Ground-state energy of a 1:2:1 mixture of parallel dipoles with Z = 3, 4 and 20 in 2 dimensions

Classical parallel dipoles of the species P, Q and R, with moments Z = 3, 4 and 20, fill a plane in the proportions 1:2:1. The pair energy is Z_i Z_j/r³. The dipoles are normal to the plane, and there is one per unit area on average. Bound E₀, the infimum of the energy per formula unit PQ₂R over all periodic arrangements, with any cell.

Bounds are rounded outwards (lower ones down, upper ones up). Gaps and other differences come from the printed bounds.

Write 1/r³ = (2/√π) ∫ √τ exp(−τr²) dτ. Each Gaussian is nonnegative and so is its transform, so it contributes at least the larger of 0 and ½[(961/4)π/τ − 441], from the mean density and ΣZ² = 441. They cross at τ = (961/1764)π. Integrating gives Onsager's smearing bound, E₀ ≥ (4π/3) × 441 × (961/1764)^(3/2) ≥ 742.

A crystal with the energy ε per particle at density 1 has ερ^(3/2) at density ρ. Coexisting crystals at equal pressure then have the mean energy ⟨ε^(2/5)⟩^(5/2), so the table gives ε^(2/5). It has the pure crystals and the best compounds tried (overall or for this composition), whose free parameters are tuned within a range.
formula | structure type | if unmixed | change | value, at most
P | triangular | – | – | 4.37421
Q | triangular | – | – | 5.50618
R | triangular | – | – | 19.95384
PR | checkerboard | 12.16403 | −0.14 | 12.02820
PQR | three-sublattice | 9.94474 | −0.11 | 9.83251
P₂R | double rows (b/a = 2.51) | 9.56742 | −0.15 | 9.41469
P₂R | centred honeycomb | 9.56742 | −0.13 | 9.43765
Q₂R | double rows (b/a = 2.58) | 10.32207 | −0.13 | 10.19497
P₄R | squares in squares | 7.49014 | −0.13 | 7.36266
Q₄R | squares in squares | 8.39571 | −0.10 | 8.29181
The lowest combination with the right composition is (1/2) P₂R + (1/2) Q₄R, with E ≤ 896.33. Here P₂R is c2mm with a = 1.606 and b/a = 2.513, P at (0, 0.289), R at (0, 0). Here Q₄R is p4mm with a = 2.181, R at (0, 0), Q at (0.219, 1/2).

More generally, replace each pair energy by a smooth h_ij(r) that is no larger. If the matrix of Fourier transforms ĥ_ij(k) is positive semidefinite, the sum of h over all pairs and self-pairs is a sum of squares over k, so keeping k = 0 alone gives E₀ ≥ [Σ n_i n_j ĥ_ij(0)/4 − Σ n_i h_ii(0)]/2, where n = 1, 2, 1. A semidefinite program takes h_ij as a Gaussian-smoothed pair energy plus a polynomial in r² times a Gaussian, and interval arithmetic verifies it. Its dual is the relaxed optimum, a set of neighbour shells (uncertified, and counted only above 0.02 neighbours) that no crystal need have. The table has the nearest shell of the pairs with R. Gaps are relative to the size of the upper bound.
method | R around P | R around Q | R around R | lower bound | gap | seconds (per Gaussian width)
Gaussians | – | – | – | 742 | 17% | –
degree 3 | 4.06 at 1.23 | 3.08 at 1.29 | – | 884.7 | 1.3% | 0.5
degree 7 | 2.64 at 1.16 | 2.76 at 1.22 | 0.54 at 1.73 | 892.22 | 0.46% | 0.8
degree 15 | 2.61 at 1.16 | 2.74 at 1.21 | 0.14 at 1.66 | 892.47 | 0.43% | 2.6
degree 25 | 2.55 at 1.16 | 2.71 at 1.21 | 0.21 at 1.63 | 892.59 | 0.42% | 5.6
So 892.59 ≤ E₀ ≤ 896.33. For comparison, P₂R has 2 P around P at 0.86, 3 R around P at 1.17 and 2 R around R at 1.61; Q₄R has 2 Q around Q at 0.87, 2 R around Q at 1.19 and 4 R around R at 2.18.

Do the species mix? For one species with Z = 1 at density 1, the same method proves an energy ε of at least 4.4463725 per particle. By scaling, a fully separated state, whatever its crystals, has E ≥ 4[Σ n (Z²ε)^(2/5)/4]^(5/2) ≥ 928.08, and the pure crystals above give E ≤ 928.09. The combination above is lower, so mixing saves between 31.75 and 35.5 per formula unit.